The transverse-field Ising model on a centred wheel with 5 spokes, at Γ = 0.5

With Pauli matrices on 6 sites, H = C − Γ Σ Xᵢ and C = Σ J ZᵢZⱼ over 10 bonds:
J = 2 on 2–6, 5–6
J = 1 on 1–2, 1–5, 1–6, 2–3, 4–5
J = −1 on 3–4, 3–6, 4–6
Bound the lowest energy E₀.

Bounds are rounded outwards (lower ones down, upper ones up), and the values g(b) are rounded down before they are summed. Errors come from the printed bounds.

C is least, −10, in 2 configurations, such as {2,5} down, which frustrates 1–6. So −10 − 6×0.5 = −13 ≤ E₀ ≤ −10. Give each site half of its bonds' energy, of size at most ½Σ|J|. Xᵢ anticommutes with that, so E₀ ≥ −3×√(0.5² + 1.5²) − 2×√(0.5² + 2²) − √(0.5² + 3.5²) ≥ −12.403. That ignores frustration. Sharing out only 0.4C, and bounding the rest by C's minimum, E₀ ≥ −0.6×10 − 3×√(0.5² + 0.6²) − 2×√(0.5² + 0.8²) − √(0.5² + 1.4²) ≥ −11.717.

No off-diagonal element is positive, so E₀ ≥ min Hψ/ψ over configurations, for any ψ > 0 (Barta). Take ψ = r^(C/2) with r = 0.64. If flipping site i raises C by 2bᵢ, then Hψ/ψ = Σ g(bᵢ) with g(b) = −b/2 − 0.5×0.64ᵇ, which is at least −3.522 at b = 7, −2.554 at 5, −2.084 at 4, −1.632 at 3, −1.205 at 2, −0.82 at 1, −0.5 at 0, −0.282 at −1, −0.221 at −2, −0.408 at −3, −0.981 at −4, −2.157 at −5, −7.869 at −7. The worst configuration at each value of C:
C | configurations | down spins of the worst | Hψ/ψ
−10 | 2 | {2,5} | g(5) + 2g(4) + 2g(3) + g(1) ≥ −10.806
−8 | 2 | {1,2,5} | g(7) + 2g(3) + 2g(2) + g(−1) ≥ −9.478
−4 | 8 | {2,3,5} | g(4) + g(3) + g(2) + 2g(1) + g(−3) ≥ −6.969
−2 | 14 | {2} | g(4) + g(3) + 2g(1) + g(−1) + g(−4) ≥ −6.619
0 | 14 | {1,3,4} | g(3) + 2g(1) + 2g(0) + g(−5) ≥ −6.429
2 | 12 | {1,3} | g(3) + g(0) + 2g(−1) + g(−2) + g(−3) ≥ −3.325
4 | 4 | {2,3} | g(2) + 3g(−1) + g(−3) + g(−4) ≥ −3.44
6 | 4 | {3,4} | 2g(1) + 2g(−2) + g(−3) + g(−7) ≥ −10.359
8 | 4 | {3} | 2g(−1) + g(−2) + g(−3) + g(−4) + g(−5) ≥ −4.331
So Barta's bound is E₀ ≥ −10.806.

The eigenvector certifies −10.29179 ≤ E₀ ≤ −10.29178. It has mean X ≈ 0.19, and weight ≈ 0.92 on the 2 minima of C. Optimized Barta and Rayleigh bounds, with sizes counted after symmetry, and errors from that upper end relative to the 0.29178 that it gains below −10:
  log ψ ∝ C (1 parameter): −10.794 (172%) and −10.192 (34%)
  a weight per bond (6 parameters): −10.335 (15%) and −10.266 (8.8%)
  + ZᵢZⱼ at distance 2 (9 parameters): −10.305 (4.5%) and −10.280 (4.0%)
  + any function of each bᵢ (17 parameters): −10.29259 (0.28%) and −10.29134 (0.15%)
Minimizing ⟨H⟩ subject only to ⟨O†O⟩ ≥ 0 needs no enumeration. It gives −10.353 (21%; 31 moments) with O spanned by 1 and single Paulis, −10.353 (21%; 61 moments) with bond ZZ too and −10.29239 (0.21%; 278 moments, 0.1 s) with all bond strings.

The two simple lower bounds at other fields, each retuned, with wC shared out among the sites and the rest bounded by C's minimum:
Γ | w | anticommutation ≥ | r | Barta ≥ | E₀ ≤
0.25 | 0.2 | −10.86 | 0.57 | −10.31 | −10.07
1 | 0.75 | −13.44 | 0.718 | −12.19 | −11.14
3 | 1 | −21.89 | 0.8566 | −20.96 | −19.52
10 | 1 | −61.33 | 0.9514 | −60.92 | −60.40